The best order of 8 unequal ions in a linear harmonic trap

8 classical particles move on the x axis: 5 of kind A (charge q = 1, trap energy 0.5x² − 0.2x) and 3 of kind B (charge q = 4, trap energy 2x²). A pair at distance r adds qq′/r. Find the order in the ground state, and enclose its energy E₀.

Bounds, including the cost of other orders, are rounded outwards (lower ones down, upper ones up), and the closest rival's energy down and its slack up. Percentages come from the printed bounds.

In a fixed order each pair energy is convex in x′ − x, so it lies above its tangent at trial positions, a constant force qq′/r². The particles then decouple. With G the net force on one from the others and the linear term, minimizing kx²/2 − Gx, where k = q, gives E ≥ E_trial − Σ (kx − G)²/(2k) for that whole order. Take ABBBAAAA at −3.23, −1.98, −0.53, 0.84, 1.79, 2.38, 3, 3.73. For each later particle, a row gives the distance, the pair energy and the force on that particle.
A₁ | 1.25, 3.2, 2.56 | 2.7, 1.48148, 0.5487 | 4.07, 0.9828, 0.2415 | 5.02, 0.1992, 0.0397 | 5.61, 0.17825, 0.0318 | 6.23, 0.16051, 0.0258 | 6.96, 0.14368, 0.0206
B₂ | 1.45, 11.03448, 7.61 | 2.82, 5.67376, 2.012 | 3.77, 1.06101, 0.2814 | 4.36, 0.91743, 0.2104 | 4.98, 0.80321, 0.1613 | 5.71, 0.70053, 0.1227
B₃ | 1.37, 11.67883, 8.5247 | 2.32, 1.72414, 0.7432 | 2.91, 1.37457, 0.4724 | 3.53, 1.13314, 0.321 | 4.26, 0.93897, 0.2204
B₄ | 0.95, 4.21053, 4.4321 | 1.54, 2.5974, 1.6866 | 2.16, 1.85185, 0.8573 | 2.89, 1.38408, 0.4789
A₅ | 0.59, 1.69492, 2.8727 | 1.21, 0.82645, 0.683 | 1.94, 0.51546, 0.2657
A₆ | 0.62, 1.6129, 2.6015 | 1.35, 0.74074, 0.5487
A₇ | 0.73, 1.36986, 1.8765
particle | G | kx | slack
A₁ | −3.2681 | −3.23 | 0.00073
B₂ | −7.8378 | −7.92 | 0.00084
B₃ | −2.123 | −2.12 | 1.1×10⁻⁶
B₄ | 3.3233 | 3.36 | 0.00017
A₅ | 1.875 | 1.79 | 0.0036
A₆ | 2.3237 | 2.38 | 0.0016
A₇ | 2.9734 | 3 | 0.00035
A₈ | 3.7335 | 3.73 | 6.1×10⁻⁶
The rows' pair energies sum to 6.34592 + 20.19042 + 16.84965 + 10.04386 + 3.03683 + 2.35364 + 1.36986, and the trap adds 29.38695. The minimum for ABBBAAAA is therefore in [89.5698, 89.5772].

trial for ABBBAAAA | lower | upper | gap/E₀
equal spacing 1 from −2.8, matched to the equilibrium | 47 | 97 | 56%
equilibrium rounded to 0.1 | 88.6 | 89.7 | 1.2%
equilibrium rounded to 0.01 | 89.5698 | 89.5772 | 0.0083%
equilibrium rounded to 0.001 | 89.57658 | 89.57670 | 0.00013%

The closest rival, BBBAAAAA, taken at −2.44, −0.92, 0.45, 1.36, 1.91, 2.46, 3.07, 3.79, has the unbalanced forces 0.029, 0.03, 0.002, 0.073, −0.149, 0.126, −0.061, −0.001, so it can't go below its energy less its slack, 89.822 − 0.024 = 89.798. Certifying all 56 orders at their equilibria, in interval arithmetic, took 0.1 s. The table has the lowest 14 and the highest two.
rank | order | spacings | E, at least
1 | ABBBAAAA | 1.26, 1.45, 1.37, 0.95, 0.58, 0.62, 0.73 | 89.57669
2 | BBBAAAAA | 1.52, 1.37, 0.91, 0.54, 0.56, 0.60, 0.72 | 89.822
3 | ABBABAAA | 1.26, 1.44, 0.92, 0.91, 1.00, 0.65, 0.74 | 89.956
4 | AABBBAAA | 0.76, 1.07, 1.40, 1.38, 1.02, 0.65, 0.75 | 89.972
5 | BBABAAAA | 1.51, 0.92, 0.90, 0.94, 0.58, 0.62, 0.73 | 90.032
6 | BABBAAAA | 1.03, 0.95, 1.35, 0.95, 0.58, 0.62, 0.73 | 90.091
7 | ABABBAAA | 1.25, 0.98, 0.92, 1.37, 1.01, 0.65, 0.75 | 90.136
8 | BABABAAA | 1.02, 0.94, 0.91, 0.91, 1.00, 0.65, 0.74 | 90.486
9 | AABBABAA | 0.76, 1.07, 1.39, 0.93, 0.93, 1.11, 0.78 | 90.560
10 | BBAABAAA | 1.50, 0.89, 0.53, 0.87, 0.99, 0.64, 0.74 | 90.60
11 | ABABABAA | 1.24, 0.97, 0.92, 0.92, 0.93, 1.10, 0.78 | 90.73
12 | ABBAABAA | 1.25, 1.43, 0.89, 0.53, 0.89, 1.10, 0.78 | 90.74
13 | BAABBAAA | 0.99, 0.55, 0.88, 1.36, 1.01, 0.65, 0.75 | 90.84
14 | AABABBAA | 0.76, 1.06, 0.94, 0.91, 1.39, 1.12, 0.78 | 90.85
55 | BAAAABAB | 0.95, 0.52, 0.49, 0.49, 0.83, 0.94, 0.99 | 94.89
56 | BAAAAABB | 0.94, 0.51, 0.48, 0.47, 0.48, 0.83, 1.46 | 95.75
The first equilibrium's energy is at most 89.57670. So 89.57669 ≤ E₀ ≤ 89.57670, and the ground state is ABBBAAAA. Any other order costs at least 0.24 more, about 0.27% of E₀.